A bulk donor with Rashba coupling

In effective atomic units, H = ½p² + 0.6(σ_xp_y − σ_yp_x) − 1/r, with Pauli matrices σ. Enclose E, the lowest level with J_z = L_z + σ_z/2 = 3/2 and odd parity in z, in the 3D continuum.

Bounds are rounded outwards (lower ones down, upper ones up). Gaps and percentages come from the printed numbers.

Without the attraction, H₀ has the lowest band ½p² − √((0.6p_y)² + (0.6p_x)²). Its minimum is at |p| = 0.6, where the energy is E₀ = −0.6²/2 = −0.18.

Absorbing the coupling into a matrix gauge field costs at most (0.36 + 0.36)/2, so the diamagnetic inequality in z > 0 gives E ≥ −0.125 − 0.36 = −0.485. Giving 0.175p² to the attraction puts its lowest level in this sector, n = 3, at −(1/18)/0.35. Then the band of H₀ − 0.175p² starts at −0.6²/1.3 = −18/65. Together, E ≥ −0.4357. From above, the trial function r² e^(−λr) with nℓ, m, spin = 3d, 1, ↑ has ⟨H⟩ = 0.5λ² − (1/3)λ, and λ = 0.33 gives E ≤ −0.0555.

To prove E ≥ ε, show that H − ε has no negative eigenvalue. For a share t of the kinetic energy, write H − ε = [t(p² + λ²)/2 − 1/r] + W. The bracket is diagonal in the Sturmians, which are Coulomb functions with the common exponent λ and ⟨1/r⟩ = 1. Its entries are tλn − 1, with n = radial nodes + ℓ + 1, so only the first few are negative. If W ≥ 0, then W ≥ WP(PWP)⁻¹PW for any projector P (Aronszajn), and with P on a few Sturmians that leaves a finite matrix. For one function φ, with w = ⟨s, Wφ⟩ on each Sturmian s, the determinant changes sign, so that one negative eigenvalue is lifted, if ⟨φ, Wφ⟩ + Σw²/(tλn − 1) < 0. Sturmians left out of a table have w = 0.

Take t = 0.31, λ = 0.9 and ε = −0.395. Then the band of H₀ − 0.155p² starts at −0.6²/1.38 = −6/23. That is at least ε + tλ²/2 = −0.26945, so W ≥ 0. For the single Sturmian φ with nℓ, m, spin = 3d, 1, ↑,
  Wφ = [1.863/r − 0.01 + 0.6(σ_xp_y − σ_yp_x)]φ.
The table has each operator's element between s and φ at λ = 1. By scaling, w is their sum with the weights −0.01/0.9 ≈ −0.011111 and 0.6, plus 1.863 for s = φ.
s (nℓ, m, spin) | overlap | σ_xp_y − σ_yp_x | w | tλn − 1 | w²/(tλn − 1)
3d, 1, ↑ | 3 | 0 | 1.830 | −0.163 | −20.55
4d, 1, ↑ | −√6/2 | 0 | 0.01361 | 0.116 | 0.0016
4f, 2, ↓ | 0 | −√6 | −1.470 | 0.116 | 18.63
The last column and ⟨φ, Wφ⟩ = 1.830 add up to −0.088 < 0. That lifts the bracket's only negative entry, so E ≥ −0.395.

Now P takes all Sturmians with n ≤ N. The upper bound is Rayleigh–Ritz's in the same shells, with its own λ, and both are checked in interval arithmetic.
N | functions | λ | t | lower | upper | gap/binding | seconds, given λ
3 | 1 | 0.85 | 0.33 | −0.388 | −0.05 | 2.7 | 0.008
4 | 3 | 0.85 | 0.28 | −0.352 | −0.257 | 0.76 | 0.008
5 | 6 | 0.8 | 0.264 | −0.330 | −0.280 | 0.40 | 0.01
7 | 15 | 0.8 | 0.23 | −0.3095 | −0.3008 | 0.070 | 0.008
9 | 28 | 0.8 | 0.226 | −0.30502 | −0.30402 | 0.0080 | 0.01
12 | 55 | 0.8 | 0.225 | −0.304518 | −0.304489 | 2.3e-4 | 0.02
16 | 105 | 0.8 | 0.225 | −0.304504245 | −0.30450404 | 1.6e-6 | 0.03
22 | 210 | 0.8 | 0.22 | −0.304504156891 | −0.304504156802 | 7.1e-10 | 0.04
The binding energy obeys 0.124504156802 ≤ E₀ − E ≤ 0.124504156891, and relative gaps use its lower end. The earlier lower bounds fall short of the best upper one by 145% (diamagnetic inequality), 105% (shared kinetic energy) and 73% (one-function projection).

Perturbation theory from −1/18 adds −0.72 (ℓ = 3) at second order. Its total, −0.776, is below the best lower bound by 379% of the binding energy.

Keeping only the lowest angular momenta, at N = 12 and the same λ, with t searched afresh:
max ℓ | its weight in ψ at N = 22 (uncertified) | lower | upper
2 | 0.3472 | −0.389 | −0.05
3 | 0.3756 | −0.354 | −0.263
4 | 0.1461 | −0.332 | −0.283
5 | 0.0872 | −0.316 | −0.2982
6 | 0.0266 | −0.3088 | −0.3016

The best Ritz function's moments (uncertified), with the first trial's in brackets, are ⟨1/r⟩ ≈ 0.198 (0.110), ⟨r⟩ ≈ 5.80 (10.6), ⟨σ_xp_y − σ_yp_x⟩ ≈ −0.685 (0) and ⟨σ_z⟩ ≈ 0.0473 (1.00).

Varying a factor on the coupling:
factor | E₀ | binding at least | at most
0.3 | −0.0162 | 0.07714 | 0.07715
0.7 | −0.0882 | 0.10728 | 0.10729
1 | −0.18 | 0.12450 | 0.12451
1.4 | −0.3528 | 0.14218 | 0.14220

The sector's lowest level of H + g(σ_xp_y − σ_yp_x) is concave in g, and its slope is the mean ⟨σ_xp_y − σ_yp_x⟩. So the chords between lower bounds at ±g and E ≤ −0.304504156802 enclose that mean.
g | lower at g | lower at −g | mean ≥ | ≤
0.2 | −0.459580754100 | −0.185113043764 | −0.78 | −0.59
0.02 | −0.318384037842 | −0.290981460219 | −0.694 | −0.676
0.002 | −0.305876049563 | −0.303135836097 | −0.6860 | −0.6841